A particle in a wavy disc with the harmonics 4 and 6

A hard wall follows (0.8ρ cos t, ρ sin t), with ρ = 1 + 0.05 cos 4t + 0.02 cos 6t. Bound the lowest eigenvalue λ of the continuum −∇² inside.

Bounds, including those on the sums u and v, are rounded outwards (lower ones down, upper ones up). Percentages come from the printed bounds.

The area is 0.80116π, so Faber–Krahn gives λ ≥ 7.218. In polar coordinates, these two sums solve −∇²ψ = k²ψ exactly, for k = 2.71 and 2.76:

u = J₀(2.71r) − 0.25 J₂(2.71r) cos 2θ + 1.2 J₄(2.71r) cos 4θ + 7.2 J₆(2.71r) cos 6θ
v = J₀(2.76r) − 0.27 J₂(2.76r) cos 2θ + 1.1 J₄(2.76r) cos 4θ + 6.5 J₆(2.76r) cos 6θ

Along the part of the wall that symmetry doesn't repeat, with each term rounded to three decimals and left out if that gives zero:

t | r, θ | u on the wall | v on the wall
0° | 0.856, 0.0° | 0.045 − 0.104 + 0.069 + 0.020 = 0.030 | 0.022 − 0.115 + 0.067 + 0.020 = −0.006
7.5° | 0.850, 9.3° | 0.054 − 0.098 + 0.053 + 0.011 = 0.020 | 0.031 − 0.108 + 0.052 + 0.011 = −0.014
15° | 0.835, 18.5° | 0.075 − 0.081 + 0.017 − 0.006 = 0.005 | 0.053 − 0.089 + 0.017 − 0.006 = −0.025
22.5° | 0.821, 27.4° | 0.097 − 0.058 − 0.020 − 0.015 = 0.004 | 0.075 − 0.063 − 0.019 − 0.015 = −0.022
30° | 0.816, 35.8° | 0.104 − 0.031 − 0.047 − 0.013 = 0.013 | 0.082 − 0.034 − 0.046 − 0.013 = −0.011
37.5° | 0.829, 43.8° | 0.085 − 0.004 − 0.061 − 0.002 = 0.018 | 0.062 − 0.005 − 0.060 − 0.002 = −0.005
45° | 0.860, 51.3° | 0.039 + 0.023 − 0.063 + 0.013 = 0.012 | 0.016 + 0.025 − 0.062 + 0.013 = −0.008
52.5° | 0.904, 58.5° | −0.023 + 0.050 − 0.049 + 0.027 = 0.005 | −0.046 + 0.054 − 0.048 + 0.027 = −0.013
60° | 0.949, 65.2° | −0.084 + 0.074 − 0.016 + 0.030 = 0.004 | −0.106 + 0.081 − 0.015 + 0.030 = −0.010
67.5° | 0.987, 71.7° | −0.131 + 0.094 + 0.032 + 0.015 = 0.010 | −0.153 + 0.102 + 0.031 + 0.015 = −0.005
75° | 1.013, 77.9° | −0.162 + 0.108 + 0.080 − 0.015 = 0.011 | −0.183 + 0.118 + 0.077 − 0.015 = −0.003
82.5° | 1.026, 84.0° | −0.177 + 0.116 + 0.114 − 0.044 = 0.009 | −0.198 + 0.127 + 0.111 − 0.044 = −0.004
90° | 1.030, 90.0° | −0.181 + 0.119 + 0.127 − 0.056 = 0.009 | −0.202 + 0.130 + 0.123 − 0.055 = −0.004

A fine grid with a bound on the second derivative proves u ≥ 0.0027 and v ≤ −0.0029 on the whole wall. As v(0) = 1, a nodal domain of v lies inside, so λ ≤ 2.76² = 7.6176. If u were negative somewhere inside, that nodal domain would have the level 2.71², and so by Faber–Krahn an area of at least 0.7874π. For r ≤ 0.15, |Jₘ(x)| ≤ (x/2)ᵐ/m! gives u ≥ J₀(0.4065) − 0.006 > 0. The remaining area 0.77866π is too small. So u is positive, and by Barta λ ≥ 2.71² = 7.3441. Linear programs for the coefficients, which must leave a margin for the gaps in the grid, give:

highest order | lower | upper | gap/upper | time
0 | 5.45 | 8.70 | 37% | 0.2 s
2 | 6.65 | 8.35 | 20% | 0.3 s
4 | 7.19 | 7.78 | 7.6% | 0.3 s
8 | 7.40 | 7.56 | 2.1% | 0.5 s
14 | 7.468 | 7.487 | 0.25% | 0.7 s
22 | 7.4759 | 7.4791 | 0.043% | 1.1 s
34 | 7.4767 | 7.4783 | 0.021% | 1.6 s

The best lower bound, 7.4767, beats Faber–Krahn by 3.6%.